An electron in a hexagonal nanocrystal with 14 facets

In nm, the crystal is cut out by z ≥ −3, z ≤ 3, x − z ≤ 4 and x + z ≤ 4, with their images under rotations by 60° about z. Bound the lowest eigenvalue λ of the continuum −∇² with hard walls, and the confinement energy 38.1λ/m meV for an effective mass of m = 0.04 electron masses.

Bounds are rounded outwards (lower ones down, upper ones up). Gaps, percentages and energies in meV come from the printed bounds.

facet | copies | corners | area | distance from (0, 0, 0) | copies×area/distance
z = −3 | 1 | (−1, −√3/3, −3), (0, −2√3/3, −3), (1, −√3/3, −3), (1, √3/3, −3), (0, 2√3/3, −3), (−1, √3/3, −3) | 2√3 | 3 | 2√3/3
z = 3 | 1 | (−1, −√3/3, 3), (0, −2√3/3, 3), (1, −√3/3, 3), (1, √3/3, 3), (0, 2√3/3, 3), (−1, √3/3, 3) | 2√3 | 3 | 2√3/3
x − z = 4 | 6 | (1, −√3/3, −3), (1, √3/3, −3), (4, 4√3/3, 0), (4, −4√3/3, 0) | 5√6 | 2√2 | 15√3
x + z = 4 | 6 | (4, −4√3/3, 0), (4, 4√3/3, 0), (1, √3/3, 3), (1, −√3/3, 3) | 5√6 | 2√2 | 15√3

The volume is 2√3 + 2√3 + 40√3 + 40√3 = 84√3, and a ball of that volume has a lower level (Faber–Krahn), so λ ≥ 0.9271. A trial state that is constant on scaled copies of the surface gives λ ≤ π²Σ(area/distance)/(3×volume) ≈ π²×54.271/(3×145.49), at most 1.228.

The section at height z has the area S = 32√3 + 16√3 z + 2√3 z² for −3 ≤ z ≤ 0 and 32√3 − 16√3 z + 2√3 z² for 0 ≤ z ≤ 3. By Faber–Krahn in the plane it costs at least V = (2.4048255…)²π/S, so the lowest level of −f″ + Vf is a lower bound. With each slab's least V, integrate −f″ + Vf = 0.796f downwards from f(3) = 0:

down to z | largest S | V ≥ | −f′/f
2.8 | 4.988 | 3.64 | 5.19
2.4 | 8.868 | 2.04 | 1.92
2 | 13.86 | 1.31 | 1.21
1.6 | 19.95 | 0.910 | 0.849
1.2 | 27.16 | 0.668 | 0.594
0.8 | 35.47 | 0.512 | 0.386
0.4 | 44.89 | 0.404 | 0.195
0 | 55.43 | 0.327 | 0.0022
−0.4 | 55.43 | 0.327 | −0.190
−0.8 | 44.89 | 0.404 | −0.380
−1.2 | 35.47 | 0.512 | −0.585
−1.6 | 27.16 | 0.668 | −0.833
−2 | 19.95 | 0.910 | −1.18
−2.4 | 13.86 | 1.31 | −1.81
−2.8 | 8.868 | 2.04 | −4.17
−3 | 4.988 | 3.64 | −18.5

With no node, λ ≥ 0.796. Among states even under x → −x and y → −y, Liu's Crouzeix–Raviart bound (12082 faces) puts the first two levels above 0.939 and 1.91. Given the second, Lehmann–Goerisch turns each Ritz upper bound into a lower one, here with polynomials on 54 tetrahedra:

degree | functions | lower | upper | gap/upper | time
2 | 55 | 0.979 | 1.054 | 7.1% | 20 ms
3 | 204 | 1.0161 | 1.0183 | 0.22% | 30 ms
4 | 506 | 1.01713 | 1.01754 | 0.040% | 60 ms
6 | 1785 | 1.017340 | 1.017407 | 0.0066% | 0.3 s

With 1.017340 ≤ λ ≤ 1.017407, the energy is 969.016 to 969.081 meV, of which Faber–Krahn proves 91% and the slices 78%. The lowest level that is odd under x → −x lies in [1.9561, 1.9573], by the same method, so it is 894.1 to 895.4 meV higher.